Bosons with pair hopping on the Cairo pentagonal lattice at filling 1

Each site of the infinite Cairo pentagonal lattice holds any number of bosons, n = b†b. An A site (1/3 of all) has 4 AB bonds, and a B site has 2 AB bonds and 1 BB bond.
H = −Σ_AB K_ij − ½ Σ_BB K_ij + Σ u_i, with K_ij = b_i†b_j + (2/3)b_i†²b_j² + h.c. and u = 6n(n − 1).
Bound e, the lowest energy per site at mean density ⟨n⟩ = 1.

Bounds and percentage ranges are rounded outwards (lower ends down, upper ends up), and the tail's coefficients down. Gaps and other percentages come from the printed numbers.

Anderson's bound writes H as a sum of overlapping cluster Hamiltonians h, each at least its lowest level. A chemical potential handles the density: replacing u by v = u − 4.5n shifts e by −4.5. Each h conserves N = Σ n, so small N can be diagonalized (levels at or near the minimum are rounded down, to certified floors). For the tail of large N, h is bounded by a sum of one-site floors, since K_ij ≤ κ_i + κ_j with κ = (1/3)n + (2/3)n².
An AB bond, from A to B, has h = −K₁₂ + ¼v₁ + 0.4v₂. On |0, 2⟩, |1, 1⟩, |2, 0⟩ it is [1.2, −√2, −4/3; −√2, −2.925, −√2; −4/3, −√2, 3/4]. For N = 0…4 the lowest levels are 0, −2.518, −4.0199, −4.014, −2.873. For whole n the floor is (5/6)n² − (71/24)n ≥ 2n − 7.375 on A and (26/15)n² − (68/15)n ≥ 2n − 92/15 on B, so h ≥ 2N − 13.509, which is at least −3.509 from N = 5 on.
A BB bond has h = −½K₁₂ + 0.2(v₁ + v₂). On |1, 1⟩, |2, 0⟩ (symmetrized) it is [−1.8, −1; −1, −1/15]. For N = 0…3 the lowest levels are 0, −1.4, −2.2567, −1.935. For whole n the floor is (13/15)n² − (34/15)n ≥ 0.6n − 34/15 on each end, so h ≥ 0.6N − 68/15, which is at least −2.1334 from N = 4 on.
So e ≥ 4.5 + 4/3 × (−4.0199) + 1/3 × (−2.2567) ≥ −1.613.

For the star of bonds around an A site, let h be 0.83u − 2.13n at the centre, plus the mean of 1.04u − 1.2n − 2.92K over its 4 AB neighbours. For N = 0…8 the lowest levels are 0, −2.938, −4.109, −4.912, −5.367, −5.3722, −4.501, −3.076, −1.158. For whole n the floor is (91/30)n² − (97/12)n ≥ 1.14n − 947/150 on the centre and (161/150)n² − (631/300)n ≥ 1.14n − 329/150 on each of 4 tips, so h ≥ 1.14N − 15.087, which is at least −4.827 from N = 9 on.
For the star of bonds around a B site, let h be 0.41u − 1.64n at the centre, plus the mean of 0.085u − 0.205n − 0.54K over its 2 AB neighbours, plus 0.07u − 0.3n − 0.25K for its BB neighbour. For N = 0…7 the lowest levels are 0, −1.77, −2.196, −2.482, −2.6501, −2.638, −2.492, −2.211, and none is below −1.794 from there to N = 15. For whole n the floor is (29/15)n² − 4.3634n ≥ 0.45n − 2.8801 on the centre, 0.075n² − 0.4475n ≥ 0.45n − 2.685 on each of 2 tips and (19/75)n² − (241/300)n ≥ 0.45n − 112/75 on one tip, so h ≥ 0.45N − 9.7435, which is at least −2.5435 from N = 16 on.
The stars add up to H with u replaced by u − 2.54n, so e ≥ 2.54 + 1/3 × (−5.3722) + 2/3 × (−2.6501) ≥ −1.018.

Trial states bound e from above. The best Gutzwiller product of one-site states that was found has probabilities P(0), P(1), … ≈ 0.168, 0.647, 0.163, 0.020, 0.002, <0.001, … with |⟨b⟩| = 0.90 on A, and 0.151, 0.729, 0.108, 0.011, 0.001, <0.001, … with |⟨b⟩| = 0.79 on B. From its unrounded amplitudes, on-site energy 2.084 and hopping −2.59 give e ≤ −0.506. Products of clusters of 2 sites, holding 1/4 of the AB bonds and 1/2 of the BB bonds, give −0.546. Those of 4 sites, holding 9/16 of the AB bonds, give −0.594.

In the table, a cluster's bonds first have equal weights within a class, each with its share of its ends. Then each u, n and bond gets its own weight. The chemical potential is optimized for every entry. Sectors up to the listed N (lower for a row's smaller clusters) are certified one by one, on symmetric states, which hold the lowest level by Perron–Frobenius. A double star is a bond and every bond that touches it. An asterisk means that the tail's floor is reached, so a higher N could do better. Gaps from the reweighted bounds to −0.594 are relative to T = 2.51, the size of the hopping energy in the cluster product.
clusters | sites | N ≤ | states in the largest sector | e ≥ (equal) | e ≥ (reweighted) | gap | seconds
bonds | 2, 2 | 24 | 25 | −1.612 | −1.606 | 40% | 0.3
stars | 5, 4 | 19 | 609 | −1.053 | −1.017* | 17% | 3
pentagons | 5 | 13 | 1204 | −1.064 | −1.047 | 18% | 0.5
double stars | 7, 6 | 21 | 69146 | −0.983 | −0.901* | 12% | 67

For the double stars, leaving the weights of n, of u or of the bonds unoptimized gives −0.937, −0.970 or −0.957. With all weights free, also making equivalent sites agree on every P(n) up to n = 4 adds nothing visible. Thus −0.901 ≤ e ≤ −0.594, and the Gutzwiller bound is too high by 3.5% to 16% of T.

With the hopping scaled by s, using reweighted stars:
s | e ≥ | Gutzwiller e ≤ | its largest |⟨b⟩|
1/4 | −0.036 | 0.000 | 0
1/2 | −0.172 | 0.000 | 0
3/4 | −0.480 | −0.041 | 0.61
5/4 | −1.771 (limited by the tail) | −1.275 | 0.99
As e is concave in s, the true hopping energy at s = 1 is at least (−1.771 + 0.594)/0.25 = −4.708 and at most (−0.594 + 0.172)/0.5 = −0.844.